Lattice gas on the 1/5-depleted square lattice, with V₁, V₁′, V₂, V₂′ and V₃

The infinite 1/5-depleted square lattice consists of the integer points (x, y) with x + 2y not divisible by 5, with metric R² = x² + y². Each site has an occupation n = 0 or 1, and H = Σ V nᵢnⱼ, counting each pair once, with couplings labelled by symmetry class.

class | R² | example | pairs per site
1 | 1 | (1,0) to (2,0) | 1
1′ | 1 | (0,1) to (1,1) | 1/2
2 | 2 | (1,0) to (0,1), ends share no class-1 neighbours | 1
2′ | 2 | (1,0) to (2,1), ends share 2 class-1 neighbours | 1/2
3 | 4 | (1,0) to (3,0), a site at its midpoint | 1

Bound the least energy per site E₀ at each density θ from 0 to 1/2, for (V₁, V₁′, V₂, V₂′, V₃) = (20, 18, 3, 10, 8), (10, 6, 8, 11, 4), (10, 3, 3, 3, −1) and (8, 7, 3, −4, 3).

With spatial averages θ = ⟨n⟩ and P = ⟨nᵢnⱼ⟩, the energy per site is E = V₁P₁ + (1/2)V₁′P₁′ + V₂P₂ + (1/2)V₂′P₂′ + V₃P₃. An inequality that holds in every state of a small cluster can be averaged over all the cluster's symmetry images. That makes it a linear constraint on these moments in any configuration, periodic or not. Below, a, b, c, … are the values on a cluster's sites, in order, and brackets give the classes of their pairs. Coexisting domains of two structures attain the chord between their points (θ, E). Kanamori's method proves a chord to be E₀ by writing E minus the chord as a sum of nonnegative terms.

For (20, 18, 3, 10, 8), E = 20P₁ + 9P₁′ + 3P₂ + 5P₂′ + 8P₃. A search of periodic cells suggests these structures, with moments (θ, P₁, P₁′, P₂, P₂′, P₃):
I: the empty lattice; (0, 0, 0, 0, 0, 0); E = 0
II: particles only where 2x − y ≡ 1 mod 5 (4-site cell); (1/4, 0, 0, 0, 0, 0); E = 0
III: particles only where x + y ≡ 0 mod 3 (12-site cell); (1/3, 0, 0, 1/6, 1/6, 0); E = 4/3
IV: particles only where 2x − y ≡ 1, 4, 7 mod 10 (8-site cell); (3/8, 0, 0, 1/8, 1/4, 1/8); E = 21/8
V: particles only where 2x − y ≡ 1, 4 mod 5 (4-site cell); (1/2, 0, 1/2, 0, 1/2, 0); E = 7

Chord I–II is exact, as E = 20P₁ + 9P₁′ + 3P₂ + 5P₂′ + 8P₃ ≥ 0.
On the 4-site cluster a (1,0), b (0,1), c (1,1), d (2,1) [ac, cd in class 1; bc in 1′; ab in 2; ad in 2′; bd in 3], the integer N = a+b+c+d has ⟨N⟩ = 4θ and ⟨N²⟩ = 4θ + 4P₁ + 2P₁′ + 2P₂ + 2P₂′ + 2P₃, so (N−1)(N−2) ≥ 0 gives L₁ = 1 − 4θ + 2P₁ + P₁′ + P₂ + P₂′ + P₃ ≥ 0.
On the square a (1,0), b (2,0), c (1,1), d (2,1) [ab, ac, bd, cd in 1; ad, bc in 2′], N = a+b+c+d has ⟨N⟩ = 4θ and ⟨N²⟩ = 4θ + 8P₁ + 4P₂′, so (N−1)(N−2) ≥ 0 gives L₂ = 1 − 4θ + 4P₁ + 2P₂′ ≥ 0.
Chord II–III is exact, as E − (16θ − 4) = 3L₁ + L₂ + 10P₁ + 6P₁′ + 5P₃ ≥ 0.
On (1,0), (2,0), (3,0) [ab in 1; bc in 1′; ac in 3], (a+b+c−1)(a+b+c−2) ≥ 0 gives L₃ = 1 − 3θ + P₁ + P₁′ + P₃ ≥ 0.
Chord III–IV is exact, as E − (31θ − 9) = 3L₁ + L₂ + 5L₃ + 5P₁ + P₁′ ≥ 0.
On (1,0), (0,1), (1,1) [ac in 1; bc in 1′; ab in 2], (a+b+c−1)(a+b+c−2) ≥ 0 gives L₄ = 1 − 3θ + P₁ + P₁′ + P₂ ≥ 0.
Chord IV–V is exact, as E − (35θ − 21/2) = 2L₁ + (3/2)L₂ + 6L₃ + L₄ + 3P₁ ≥ 0.

So at chemical potential μ the ground state has θ = 1/4 for 0 < μ < 16, θ = 1/3 for 16 < μ < 31 and θ = 3/8 for 31 < μ < 35. A linear program at fixed θ also bounds E₀, starting from the range that the one-site moment leaves each term alone (Fréchet's inequalities). The table gives its bound at the θ of II, III, IV and V as larger clusters are admitted, and the worst gap there, relative to the 17/4 by which V beats a random arrangement with the same θ, which has E = 45/4.

θ | 1/4 | 1/3 | 3/8 | 1/2 | gap
each term alone (Fréchet) | 0 | 0 | 0 | 0 | 165%
plus L on ≤ 3 sites | 0 | 0 | 9/8 | 9/2 | 59%
plus L on ≤ 4 sites | 0 | 4/3 | 21/8 | 7 | 0

For (10, 6, 8, 11, 4), E = 10P₁ + 3P₁′ + 8P₂ + (11/2)P₂′ + 4P₃. The candidates are:
I: θ = 0, E = 0
II: θ = 1/4, E = 0
VI: particles only where 3x + y ≡ 1, 4, 9, 12, 17, 18, 23, 26 mod 30 (24-site cell); (1/3, 1/12, 1/6, 0, 0, 0); E = 4/3
V: θ = 1/2, E = 17/4

Chord I–II is exact, as E = 10P₁ + 3P₁′ + 8P₂ + (11/2)P₂′ + 4P₃ ≥ 0.
Chord II–VI is exact, as E − (16θ − 4) = 3L₁ + L₂ + 5P₂ + (1/2)P₂′ + P₃ ≥ 0.
On (1,0), (0,1), (2,1) [ab in 2; ac in 2′; bc in 3], (a+b+c−1)(a+b+c−2) ≥ 0 gives L₅ = 1 − 3θ + P₂ + P₂′ + P₃ ≥ 0.
Chord VI–V is exact, as E − ((35/2)θ − 9/2) = 3L₁ + L₂ + (1/2)L₅ + (9/2)P₂ + (1/2)P₃ ≥ 0.
So θ = 1/4 for 0 < μ < 16 and θ = 1/3 for 16 < μ < 35/2. At θ = 1/2 the linear program's bound, with Fréchet's inequalities always kept, drops from 17/4 to 7/2 without L₂ and 4 without L₅. No other single L matters there.

For (10, 3, 3, 3, −1), E = 10P₁ + (3/2)P₁′ + 3P₂ + (3/2)P₂′ − P₃. The candidates are:
I: θ = 0, E = 0
VII: particles only at (0,−1), (0,1), (2,1), (0,3), with periods (4,−2), (2,4) (16-site cell); (1/4, 0, 0, 0, 0, 1/4); E = −1/4
VIII: particles only where 2x − y ≡ 1, 4, 8, 12 mod 15 (12-site cell); (1/3, 0, 0, 0, 1/6, 1/6); E = 1/12
V: θ = 1/2, E = 3/2

On the sites of L₅, (a+b−c)(a+b−c−1) ≥ 0 gives L₆ = θ + P₂ − P₂′ − P₃ ≥ 0.
Chord I–VII is exact, as E + θ = L₆ + 10P₁ + (3/2)P₁′ + 2P₂ + (5/2)P₂′ ≥ 0.
Chord VII–VIII is exact, as E − (4θ − 5/4) = (5/4)L₂ + L₆ + 5P₁ + (3/2)P₁′ + 2P₂ ≥ 0.
Chord VIII–V is exact, as E − ((17/2)θ − 11/4) = (5/4)L₂ + (3/2)L₄ + L₆ + (7/2)P₁ + (1/2)P₂ ≥ 0.
So θ = 1/4 for −1 < μ < 4 and θ = 1/3 for 4 < μ < 17/2. At θ = 1/2 the linear program's bound drops from 3/2 to 1/4 without L₂ and 1 without L₆. No other single L matters there.

For (8, 7, 3, −4, 3), E = 8P₁ + (7/2)P₁′ + 3P₂ − 2P₂′ + 3P₃. The candidates are:
I: θ = 0, E = 0
IX: particles only where 3x + y ≡ 1, 9 mod 10 (8-site cell); (1/4, 0, 0, 0, 1/4, 0); E = −1/2
X: particles only at (1,0), (3,0), (0,1), (2,1), (1,3), (0,4), with periods (4,−2), (2,4) (16-site cell); (3/8, 0, 0, 1/8, 3/8, 1/8); E = 0
V: θ = 1/2, E = 3/4

Chord I–IX is exact, as E + 2θ = 2L₆ + 8P₁ + (7/2)P₁′ + P₂ + 5P₃ ≥ 0.
On (1,0), (2,1) [in class 2′], L₇ = ⟨b(1−a)⟩ = θ − P₂′ ≥ 0.
On a (−1,−1), b (0,−1), c (1,−1), d (−1,0), e (1,0), f (−1,1), g (0,1), k (1,1), add these lines, whose means follow the arrows:
  −(a + b + c + d + e + f + g + k) → −8θ
  ad + bc + ek + fg → 4P₁
  ab + ce + df + gk → 4P₁′
  bd + be + dg + eg → 4P₂
  ac + af + ck + fk → 4P₃
Over 2⁸ states the least sum is −2, so L₈ = 1 − 4θ + 2P₁ + 2P₁′ + 2P₂ + 2P₃ ≥ 0.
Chord IX–X is exact, as E − (4θ − 3/2) = 2L₇ + (3/2)L₈ + 5P₁ + (1/2)P₁′ ≥ 0.
Chord X–V is exact, as E − (6θ − 9/4) = L₃ + (1/2)L₆ + (3/2)L₇ + (5/4)L₈ + (9/2)P₁ ≥ 0.
So θ = 1/4 for −2 < μ < 4 and θ = 3/8 for 4 < μ < 6. At θ = 1/2 the linear program's bound drops from 3/4 to 1/2 without L₃. No other single L matters there.

The searches whose results were kept took 0.1 s, with candidate clusters and inequalities already listed.